Band minimum with Rashba spin–orbit coupling, in a rectangular lattice with plane group pm

A spin-½ particle in the infinite plane has H = p² + 0.8 p₁σy − 0.8 p₂σx + V, where p₁ and p₂ are the components of −i∇ along ∇x and across it (on the side of ∇y), and

V = −0.6 C₁ + 0.3 C₂ − 0.4 C₃
C₁ = cos y
C₂ = sin y
C₃ = cos x cos y

The coordinates are the phases bᵢ·r of the cell's reciprocal basis, so ∇² = ∂x² + 1.5∂y², with energies in units of ħ²b₁²/2m. Reciprocal vectors G = (h, j) have integer entries, and |G|² = h² + 1.5j². Bound its least energy E₁ over all Bloch vectors.

Bounds are rounded outwards (lower ones down, upper ones up), and squared distances are rounded up. Percentages come from the printed numbers.

Term by term V ≥ −(0.6×1 + 0.3×1 + 0.4×1) = −1.3, and subdividing the cell proves V ≥ v = −1.05. First bound E₀, the least energy of p² + V, whose eigenfunction is positive and so fully symmetric.

function | t = p² | mean square
f₁ = 1 | 0 | 1
f₂ = cos x | 1 | 1/2
f₃ = cos y | 1.5 | 1/2
f₄ = sin y | 1.5 | 1/2
f₅ = cos x cos y | 2.5 | 1/4
f₆ = cos 2y | 6 | 1/2
f₇ = sin 2y | 6 | 1/2
f₈ = cos x cos 2y | 7 | 1/4

C₁f₁ = f₃
C₂f₁ = f₄
C₃f₁ = f₅
Vf₁ = −0.6 f₃ + 0.3 f₄ − 0.4 f₅
C₁f₃ = (1/2) f₁ + (1/2) f₆
C₂f₃ = (1/2) f₇
C₃f₃ = (1/2) f₂ + (1/2) f₈
Vf₃ = −0.3 f₁ − 0.2 f₂ − 0.3 f₆ + 0.15 f₇ − 0.2 f₈

Orthogonal to f₁ and f₃, p² + V ≥ t + v ≥ 1 − 1.05 = −0.05. So E = −0.216 is a lower bound if the Schur complement of p² + V − E on f₁ and f₃ is nonnegative. Each other function lowers that by at most the product of its couplings over t + v − E, which leaves [[a, b], [b, c]], with
a = 0.216 − 0.045/0.666 − 0.04/1.666 ≥ 0.1244
c = 0.858 − 0.02/0.166 − 0.05625/5.166 − 0.01/6.166 ≥ 0.725
b = −0.3
As a > 0 and ac ≥ b², E₀ ≥ −0.216. From above, f₁ + u f₃ has energy (−0.6 u + 0.75 u²)/(1 + 0.5 u²), and u = 0.37 gives E₀ ≤ −0.111. More functions give −0.1599 ≤ E₀ ≤ −0.1598.

Without V the least energy is min [p² − 0.8 |p|] = −0.16, so E₁ ≥ −1.210. Multiplying the minimizing spinor plane wave by that eigenfunction gives E₁ ≤ E₀ − 0.16 ≤ −0.319. Completing squares, H = (p₁ + 0.4σy)² + (p₂ − 0.4σx)² − 0.32 + V. A gauge field, even a matrix one, can't bring the kinetic energy below that of the spinor's modulus, so this diamagnetic inequality gives E₁ ≥ E₀ − 0.32 ≥ −0.480. Or give a share s of p² to the spin terms and the rest to V, and add the two parts' least energies. These rows include the best of s = 0.1, 0.2, …, 0.9:

s | spin part ≥ | lattice part ≥ | E₁ ≥
0.4 | −0.400 | −0.252 | −0.652
0.6 | −0.267 | −0.343 | −0.610
0.8 | −0.200 | −0.510 | −0.710

V's symmetries, with the spin turned to match, and time reversal leave 1/4 of the zone, a quadrilateral with corners Γ = (0, 0), X = (1/2, 0), Y = (0, 1/2) and S = (1/2, 1/2). Keep 82 spinor waves, and use H ≥ p² − 0.8 |p| − 1.05 on the rest, with |p| ≥ |G| − max |k|, in a Schur complement at energy 0.7, to get a lower matrix. Cut the domain into cells, and let μ be the lower matrix's least eigenvalue at k, which is at most the lowest band there. For any point c, μ − |k − c|² is concave in k, so its least value at the corners bounds the whole cell. With rounded entries, eight triangles give E₁ ≥ −0.399:

corners | μ there | c | squared distance to c | least difference
Γ, Y, (1/4, 1/4) | −0.247, −0.303, −0.364 | (0.12, 0.29) | 0.141, 0.081, 0.020 | −0.388
Γ, (1/4, 0), (1/4, 1/4) | −0.247, −0.352, −0.364 | (0.25, 0.14) | 0.092, 0.030, 0.019 | −0.383
(1/4, 0), (3/8, 1/8), (1/4, 1/4) | −0.352, −0.369, −0.364 | (0.26, 0.14) | 0.030, 0.014, 0.019 | −0.383
(1/4, 0), X, (3/8, 1/8) | −0.352, −0.355, −0.369 | (0.38, 0.06) | 0.023, 0.020, 0.007 | −0.376
(1/4, 1/4), Y, S | −0.364, −0.303, −0.332 | (0.28, 0.4) | 0.035, 0.094, 0.064 | −0.399
(1/4, 1/4), (3/8, 1/8), (1/2, 1/4) | −0.364, −0.369, −0.354 | (0.36, 0.2) | 0.016, 0.009, 0.024 | −0.380
(1/4, 1/4), (1/2, 1/4), S | −0.364, −0.354, −0.332 | (0.36, 0.35) | 0.028, 0.035, 0.054 | −0.392
(3/8, 1/8), X, (1/2, 1/4) | −0.369, −0.355, −0.354 | (0.47, 0.12) | 0.010, 0.023, 0.027 | −0.381

Ritz's value at (11/32, 7/32), found by the bisection below, gives E₁ ≤ −0.368981. The slack is the distance to the best upper bound, as a share of E₀ − E₁ ≈ 0.209. Now bisect the worst cell repeatedly, each half keeping its parent's bound if that is better. Here the corner values and distances aren't rounded.

method | E₁ ≥ | slack | time
diamagnetic | −0.480 | 53% | –
sharing, s = 0.6 | −0.610 | 115% | –
two triangles | −0.458 | 43% | 31 ms
eight triangles | −0.397 | 13% | 0.1 s
30 triangles | −0.3737 | 2.3% | 0.4 s
120 triangles | −0.369001 | 0.0096% | 1.4 s

So −0.369001 ≤ E₁ ≤ −0.368981. At Γ the band is at least −0.247, so the minimum isn't there. The spin terms gain between 1.30 and 1.31 times what they do without V. At other couplings:

spin–orbit terms times | E₀ − E₁ | without V | a near-best k
0.5 | [0.052, 0.053] | 0.040 | (0.20, 0)
1 | [0.209, 0.210] | 0.160 | (0.34, 0.22)
1.5 | [0.489, 0.490] | 0.360 | (0.45, 0.50)